Stark shift of 4-fluorophenol at 50 kV/cm

Treat 4-fluorophenol (SMILES Oc1ccc(F)cc1), with the dihedral C–C–O–H near 0°, as a rigid rotor with principal axes a, b and c, ignoring nuclear spin and any torsion or inversion (whose tunnelling can average away a component of a real dipole). Its calculated dipole (B3LYP/def2-SVPD) is 1.57 D along the a axis and 1.3 D along the b axis. With no angular momentum about the field, a state is a function of the field's direction n = (x, y, z) in the frame (a, b, c). In GHz, with its rounded rotational constants, a coupling of 0.5034 per D·kV/cm and L = −i n×∇ on the unit sphere,

H = 5.62 L_x² + 1.45 L_y² + 1.15 L_z² − 39.5x − 32.7y.

Bound its lowest eigenvalue E, and how well 50 kV/cm orients the dipole. All claims are about this model, not about experiment.

Bounds, including derived ones and any figure marked "at least", are rounded outwards (lower ones down, upper ones up), and the field term's minimum is rounded down. Gaps and percentages come from the printed bounds.

The field term alone gives E ≥ −51.2791. To use the kinetic energy, take Barta's bound E ≥ min Hψ/ψ with ψ = exp(k·n). The linear part of this local energy is (2.6k_x − 39.5)x + (6.77k_y − 32.7)y, when k_z = 0, and the rest is −5.62(n×k)_x² − 1.45(n×k)_y² − 1.15(n×k)_z². Cancelling the linear part, with k ≈ (15.2, 4.83, 0), proves E ≥ −466, worse than before. The better choice k = (2.5, 1.55, 0) has

Hψ/ψ ≈ −33x − 22.207y − 2.763x² + 8.913xy − 7.188y² − 22.565z².

Add 22.57(x² + y² + z² − 1), which is zero, and complete the squares:

19.81(x + 0.225y − 0.833)² + 14.38(y − 0.514)² + 0.00545z² − 40.114.

Done in exact fractions, this gives E ≥ −40.12.

From above, k = (3.1, 1.9, 0) has |⟨n⟩| = coth 2|k| − 1/(2|k|) = 0.862485, with |k| = 3.63593, and energy (0.862485/3.63593)(1.3·3.1² + 3.385·1.9² − 39.5·3.1 − 32.7·1.9). Hence E ≤ −37.92.

For a convergent ladder, keep the spherical harmonics up to J, and within the rest replace the field term by its minimum, about −51.2791. That lowers H and leaves only shell J + 1 coupled; higher shells lie above 1.15(J + 2)(J + 3) − 51.2791. At J = 0 the coupled levels solve E = −39.5²/[3(−48.68 − E)] − 32.7²/[3(−44.51 − E)], the rest of shell 1 lies at −44.21, and the bound is the least of all these.

J | lower | Ritz (upper) | gap/|E| | time
0 | −62 | 0 | 163% | 4 ms
1 | −57 | −27 | 79% | 5 ms
2 | −49 | −35 | 37% | 6 ms
3 | −40.5 | −37.5 | 7.9% | 5 ms
4 | −38.23 | −37.99 | 0.63% | 6 ms
5 | −38.079 | −38.064 | 0.039% | 8 ms
6 | −38.07097 | −38.07023 | 0.0019% | 9 ms
7 | −38.070647 | −38.070617 | 7.9×10⁻⁵% | 10 ms
8 | −38.070636 | −38.070634 | 5.3×10⁻⁶% | 20 ms

So the exponentials miss E by 5.4% from below and 0.40% from above, and the ladder passes them at J = 4 and J = 4. Second-order perturbation theory, −(39.5²/2.6 + 32.7²/6.77)/3 = −253, is too low by at least 210. Harmonic libration about the field, with quanta 10.86 and 17.96, gives half their sum less 51.2791, or −36.87, too high by at least 1.2. Taken alone, the dipole along a gives [−30.034, −30.033] and the dipole along b gives [−20.006, −20.005]; their sum is too low by at least 11.

E is concave in the field, and its slope against the relative field is −√(39.5² + 32.7²)⟨cos⟩, for the angle between dipole and field. At 49.5 and 50.5 kV/cm it is at least −37.6304 and −38.51125, against at most −38.07063 midway. So (−37.6304 + 38.07063)/0.01 ≤ √(39.5² + 32.7²)⟨cos⟩ ≤ (−38.07063 + 38.51125)/0.01, and for 4-fluorophenol ⟨cos⟩ lies in [0.85849, 0.85926]. The last Ritz state has ⟨n⟩ = (0.729, 0.467, 0), uncertified, for a dipole along (0.77, 0.638, 0). The next eigenvalue of this H, 2.6 above E without a field, lies in [−26.17425, −26.17421] by the last row's matrices, which is 11.8963 to 11.8965 above it.

Gaps and ratios use the printed bounds unless stated. Intermediate decimals and uncertified values are each rounded from full precision. The comparisons with E use the table's best bounds, which are tighter than the worked exponentials'.